Beyond T2 with three-electron density matrices: the H₈²⁺ ladder at 1 Å, (6e, 8o)

The 8 protons form a 2 × 4 square grid, numbered row by row, with the spacing 1 Å. H is the Coulomb Hamiltonian of 6 electrons in the 8 natural orbitals of a ¹Ag CASSCF/cc-pVDZ solution. This finite model is defined by its integrals in double precision, and its lower bounds say nothing about the continuum.

Orbitals (D2h labels; main atomic weights):
1 (ag): σ; H2/H3/H6/H7 1s 68%, H1/H4/H5/H8 1s 26%
2 (b₁u): σ; H1/H4/H5/H8 1s 64%, H2/H3/H6/H7 1s 33%
3 (b₂u): σ; H2/H3/H6/H7 1s 74%, H1/H4/H5/H8 1s 26%
4 (ag): mixed; H1/H4/H5/H8 1s 70%, H2/H3/H6/H7 1s 27%
5 (b₃g): mixed; H1/H4/H5/H8 1s 65%, H2/H3/H6/H7 1s 33%
6 (b₂u): σ*; H1/H4/H5/H8 1s 68%, H2/H3/H6/H7 1s 23%
7 (b₁u): σ*; H2/H3/H6/H7 1s 66%, H1/H4/H5/H8 1s 31%
8 (b₃g): σ*; H2/H3/H6/H7 1s 66%, H1/H4/H5/H8 1s 33%

The determinant Φ with occupations |22200000⟩ lies at −3.0726 hartree. E is H's lowest singlet eigenvalue, in millihartree (mEh) from there, and −E will be called the correlation energy. How much of the gap that the two-electron conditions leave do the four three-electron conditions close, and which of them matter?

Energy bounds are rounded outwards (lower ones down, upper ones up). The gaps and percentages that follow come from the printed numbers, except the last sentence's shares, which are rounded to add up to 100%.

⟨H⟩ is linear in the one- and two-electron density matrices (the moments), so its minimum under conditions that every state obeys is a lower bound, here certified in interval arithmetic. The minimizing moments are called the optimum. With annihilators a, occupations n = a†a and their total N, ⟨B†B⟩ ≥ 0 for any linear combination B of monomials aa (D), a†a† (Q) or a†a (G). For aaa (T1) or a†aa (T2), the three-electron terms cancel in ⟨B†B + BB†⟩ ≥ 0. The moments are spin-invariant, and obey the sum rules ⟨X(N − 6)⟩ = ⟨XS_z⟩ = 0 for X = 1 or a†a.

Full CI (312 ¹Ag functions) gives a state Ψ with the leading weights |22200000⟩ 0.712, |22020000⟩ 0.199, |21111000⟩ 0.024, |12110100⟩ 0.016, |22002000⟩ 0.0093, |11210010⟩ 0.0057. Another singlet lies only about 55 mEh higher, so an optimum may resemble a mixture of states more than Ψ. Ψ proves E ≤ −138.2852 and is numerically exact, so a lower bound's gap to that is its own slack. With two-electron moments alone:
conditions | E ≥ | gap | gap over −E | seconds
DQG | −175.6 | 37.3148 | 27% | 0.1
DQG+T1 | −158.8 | 20.5148 | 15% | 0.3
DQG+T1+T2 | −140.62 | 2.3348 | 1.7% | 1.8

T1 and T2 each ask only that a sum of two squares be positive. With three-electron moments as further unknowns, each square can be held positive alone: ⟨B†B⟩ ≥ 0 for B of type aaa (D3) and a†a†a† (Q3), which add up to T1, and a†aa (E3) and a†a†a (F3), which add up to T2. The sum rules, now also with X = a†a†aa, tie the 20 electron triples to the 15 pairs. The unknowns grow from 316 to 4,348, and the new conditions are matrices of these sizes, by spatial symmetry.
operators | ag | b₃g | b₁u | b₂u
D3, Q3, spin 1/2 | 42 | 42 | 42 | 42
D3, Q3, spin 3/2 | 14 | 14 | 14 | 14
E3, F3, spin 1/2 | 128 | 128 | 128 | 128
E3, F3, spin 3/2 | 56 | 56 | 56 | 56

Each line below adds some of them to DQG+T1+T2. An eigenvalue is the least value of a condition's mean square over B with coefficients of norm 1, and the last column has those below −10⁻⁵ of the conditions left out, at the optimum found. That optimum is uncertified. Its three-electron moments do not enter ⟨H⟩ and need not be unique, so one violated inequality can sometimes be mended at no cost, even where the whole condition cannot.
added | E ≥ | gap over −E | share of the DQG+T1+T2 gap closed | seconds | eigenvalues
D3 and Q3 | −140.56 | 1.6% | 2.6% | 40 | E3 −0.0064, F3 −0.0077
E3 | −138.785 | 0.36% | 79% | 47 | D3 −0.00006, Q3 −0.00032, F3 −0.0011
F3 | −140.086 | 1.3% | 23% | 44 | D3 −0.0023, Q3 −0.00003, E3 −0.0050
E3 and F3 | −138.4728 | 0.14% | 92% | 61 | D3 −0.00005
all four | −138.4488 | 0.12% | 93% | 63 | –

With D3 and Q3, the optimum violates F3, for example on orbitals 1, 2, 3 [σ] and 6, 8 [σ*]. Take B₁ = a†₁↑a†₆↑a₃↓ and B₂ = a†₂↑a†₃↑a₈↓.
rounded mean of | Ψ | optimum
B₁†B₁ = (1−n₁↑)n₃↓(1−n₆↑) = n₃↓ − n₁↑n₃↓ − n₃↓n₆↑ + n₁↑n₃↓n₆↑ | 0.00576 | 0.00738
B₂†B₂ = (1−n₂↑)(1−n₃↑)n₈↓ | 0.00015 | −0.00008
B₁†B₂ = a†₃↓a₆↑a₁↑a†₂↑a†₃↑a₈↓ = a†₂↑a†₃↑a†₃↓a₈↓a₆↑a₁↑ | −0.00021 | −0.00148
The last column's −0.00008 for B₂ is already impossible, and the cross term makes it worse. For B = B₁ + 3B₂, ⟨B†B⟩ = 0.00738 − 9×0.00008 − 6×0.00148 = −0.00222, against 0.00585 in Ψ. T2 lets this pass, because the optimum's ⟨BB†⟩ is about 6.5, which makes up for it. Imposing this 2×2 block alone gains next to nothing.

With F3, the optimum violates E3, for example on orbitals 5 [mixed] and 6, 7, 8 [σ*]. Take B₁ = a†₇↓a₆↑a₅↑ and B₂ = a†₆↓a₈↑a₇↑.
rounded mean of | Ψ | optimum
B₁†B₁ = n₅↑n₆↑(1−n₇↓) = n₅↑n₆↑ − n₅↑n₆↑n₇↓ | 0.0004 | 0.0005
B₂†B₂ = (1−n₆↓)n₇↑n₈↑ | 0.0001 | 0.0000
B₁†B₂ = a†₅↑a†₆↑a₇↓a†₆↓a₈↑a₇↑ = a†₅↑a†₆↑a†₆↓a₈↑a₇↓a₇↑ | 0.0000 | 0.0011
In the last column B₂ has a mean square of about zero, which by Cauchy–Schwarz leaves no room for such a cross term. For B = B₁ − B₂, ⟨B†B⟩ = 0.0005 + 0.0000 − 2×0.0011 = −0.0017, against 0.0005 in Ψ. T2 lets this pass, because the optimum's ⟨BB†⟩ is about 0.021, which makes up for it. Imposing this 2×2 block alone gains next to nothing.

The optima can be compared with Ψ. In this selection, n with no arrow counts both spins, and S is an orbital's spin.
rounded mean of | Ψ | all four | DQG+T1+T2 | DQG
n₁ | 1.964 | 1.964 | 1.961 | 1.942
n₂ | 1.930 | 1.930 | 1.925 | 1.916
n₃ | 1.514 | 1.512 | 1.490 | 1.298
n₄ | 0.474 | 0.475 | 0.497 | 0.683
n₅ | 0.068 | 0.068 | 0.071 | 0.076
n₆ | 0.024 | 0.024 | 0.025 | 0.032
n₇ | 0.018 | 0.018 | 0.021 | 0.040
n₈ | 0.009 | 0.009 | 0.009 | 0.012
a†₄↑a†₄↓a₃↓a₃↑ | −0.383 | −0.384 | −0.382 | −0.366
a†₅↑a†₅↓a₃↓a₃↑ | −0.087 | −0.087 | −0.087 | −0.079
a†₅↑a†₅↓a₂↓a₂↑ | −0.080 | −0.080 | −0.082 | −0.104
S₃·S₅ | −0.017 | −0.017 | −0.017 | −0.020
S₂·S₄ | −0.016 | −0.016 | −0.014 | −0.008

So −138.4488 ≤ E ≤ −138.2852. The three-electron conditions divide the gap by about 2.3348/0.1636 = 14, for 35 times the run time. What is left is the sum of the certificate's squares in Ψ. In the one found, before rounding, E3 holds 49%, F3 holds 44% and D3 holds 7%.